The one-dimensional soft-Coulomb model of [He–H–He]⁺

Four electrons on a continuous line repel by w(r) = 1/√(r² + 1), in atomic units. Fixed nuclei of charges 2, 1 and 2 at x = −2.5, −0.5 and 2.5 attract each with v(x) = −2/√((x + 2.5)² + 1) − 1/√((x + 0.5)² + 1) − 2/√((x − 2.5)² + 1). E is the lowest triplet, and E′ the second triplet. Nuclear repulsion is not included.

Bounds, including those on v, orbital energies and Onsager's cost, are rounded outwards (lower ones down, upper ones up). Gaps and the percentage recovered come from the printed numbers.

Cutting the line at ±13 with Neumann conditions can only lower E, and v ≥ −0.399 outside. With one, two, three or four electrons out there, their repulsion dropped and the rest bounded as below, the energy is at least −5.995 − 0.399 = −6.394, −4.491 − 2 × 0.399 = −5.289, −2.480 − 3 × 0.399 = −3.677 or −4 × 0.399 = −1.596. So a lower bound for |x| < 13 holds on the whole line, up to −6.394.

At the nuclei, v(−2.5) = −2 − 1/√5 − 2/√26 = −2.839, v(−0.5) = −2/√5 − 1 − 2/√10 = −2.527 and v(2.5) = −2/√26 − 1/√10 − 2 = −2.708. Inside the cuts, orbitals 1 to 5 have energies of at least −2.480, −2.264, −1.915, −1.466, −1.144. Dropping w gives E ≥ −2 × 2.480 − 2.264 − 1.915 = −9.139.

Onsager: w is positive definite, so the four electrons with countercharges 1.2, 1 and 1.2 at −2.5, −0.5 and 2.5 have energy ≥ 0, self-terms included. In place of their repulsion, v becomes −0.8/√((x + 2.5)² + 1) − 0.8/√((x − 2.5)² + 1), at a cost of ½(4 + 1.2² + 1² + 1.2²)w(0) + 1.2w(2) + 1.2w(3) + 1.44w(5) ≤ 5.139. The new levels inside the cuts give E ≥ −2 × 0.718 − 0.645 − 0.361 − 5.139 = −7.581, recovering 64% of w's effect (about 2.44).

A preliminary trial state gives E ≤ −6.69. Bazley's inequality w ≥ P[P(w + c)⁻¹P]⁻¹P − c holds for any projection P and shift c > 0. If P keeps the orbital products with energy under the cutoff −6.69 + 6c, all others stay at or above −6.69, and a finite matrix gives the bound. Projected singly, the pairs in the orbitals (1,1,2,3), even or odd under exchange, would trade means for harmonic means:
pair | number | ⟨w⟩ | 1/⟨1/(w + 0.02)⟩ − 0.02
(1,1) even | 1 | 0.665 | 0.559
(1,2) odd | 1.5 | 0.366 − 0.074 ≈ 0.292 | 0.259
(1,2) even | 0.5 | 0.366 + 0.074 ≈ 0.440 | 0.328
(1,3) odd | 1.5 | 0.514 − 0.102 ≈ 0.412 | 0.353
(1,3) even | 0.5 | 0.514 + 0.102 ≈ 0.616 | 0.439
(2,3) odd | 1 | 0.438 − 0.094 ≈ 0.344 | 0.275
First order is about −9.139 + 0.665 + 1.5 × 0.292 + 0.5 × 0.440 + 1.5 × 0.412 + 0.5 × 0.616 + 0.344 ≈ −6.546. The cutoff −6.57 keeps 144 triplets and gives −6.718. The best trial state's main configurations in the first eight orbitals have these uncertified weights.
orbitals | energy | in that matrix's lowest state | in the best trial state
(1,1,2,3) | −2 × 2.480 − 2.264 − 1.915 = −9.139 | 0.8023 | 0.7967
(1,1,2,5) | −2 × 2.480 − 2.264 − 1.144 = −8.368 | 0.0664 | 0.0684
(1,1,2,4) | −2 × 2.480 − 2.264 − 1.466 = −8.690 | 0.0330 | 0.0318
(1,2,3,4) | −2.480 − 2.264 − 1.915 − 1.466 = −8.125 | 0.0239 | 0.0248
(1,1,3,4) | −2 × 2.480 − 1.915 − 1.466 = −8.341 | 0.0228 | 0.0238
(1,2,3,3) | −2.480 − 2.264 − 2 × 1.915 = −8.574 | 0.0211 | 0.0192
(1,2,2,4) | −2.480 − 2 × 2.264 − 1.466 = −8.474 | 0.0150 | 0.0151
all others | – | 0.0155 | 0.0202

Rayleigh–Ritz with walls at ±13 gives upper bounds, and gaps are relative to w's effect, 2.44.
c | cutoff | Neumann states | lower | upper | gap | time
0.02 | −6.57 | 144 | −6.718 | −6.696 | 0.90% | 0.12 s
0.15 | −5.79 | 388 | −6.7071 | −6.6991 | 0.33% | 0.25 s
0.3 | −4.89 | 1048 | −6.7034 | −6.6999 | 0.14% | 0.93 s
So −6.7034 ≤ E ≤ −6.6999. The trial state has ⟨Σw⟩ ≈ 2.27 and largest natural occupations 1.965, 1.015, 0.981, 0.031, with 1.5926, 1.1148 and 1.2926 electrons nearest to x = −2.5, −0.5 and 2.5.

The same method encloses the other state.
state | bound without w (inside the cuts) | main orbitals and weight | lower | upper | minus E
second triplet | −8.923 | (1,2,2,3), 78% | −6.5988 | −6.5949 | [0.1011, 0.1085]

Moving the three nuclei gives:
spacings | nuclear repulsion | that plus E | E′ − E (≥ 0 by definition)
1, 2 | 2w(1) + 2w(2) + 4w(3) = 3.5736 | [−4.0859, −4.0813] | [0.2318, 0.2494]
1.5, 2.5 | 2w(1.5) + 2w(2.5) + 4w(4) = 2.8223 | [−4.3080, −4.3014] | [0.1784, 0.1927]
2, 3 | 2w(2) + 2w(3) + 4w(5) = 2.31135 | [−4.3921, −4.3885] | [0.1011, 0.1085]
2.5, 3.5 | 2w(2.5) + 2w(3.5) + 4w(6) = 1.9498 | [−4.4189, −4.4135] | [0.0431, 0.0568]
3.5, 4.5 | 2w(3.5) + 2w(4.5) + 4w(8) = 1.4794 | [−4.4184, −4.4108] | [0, 0.0120]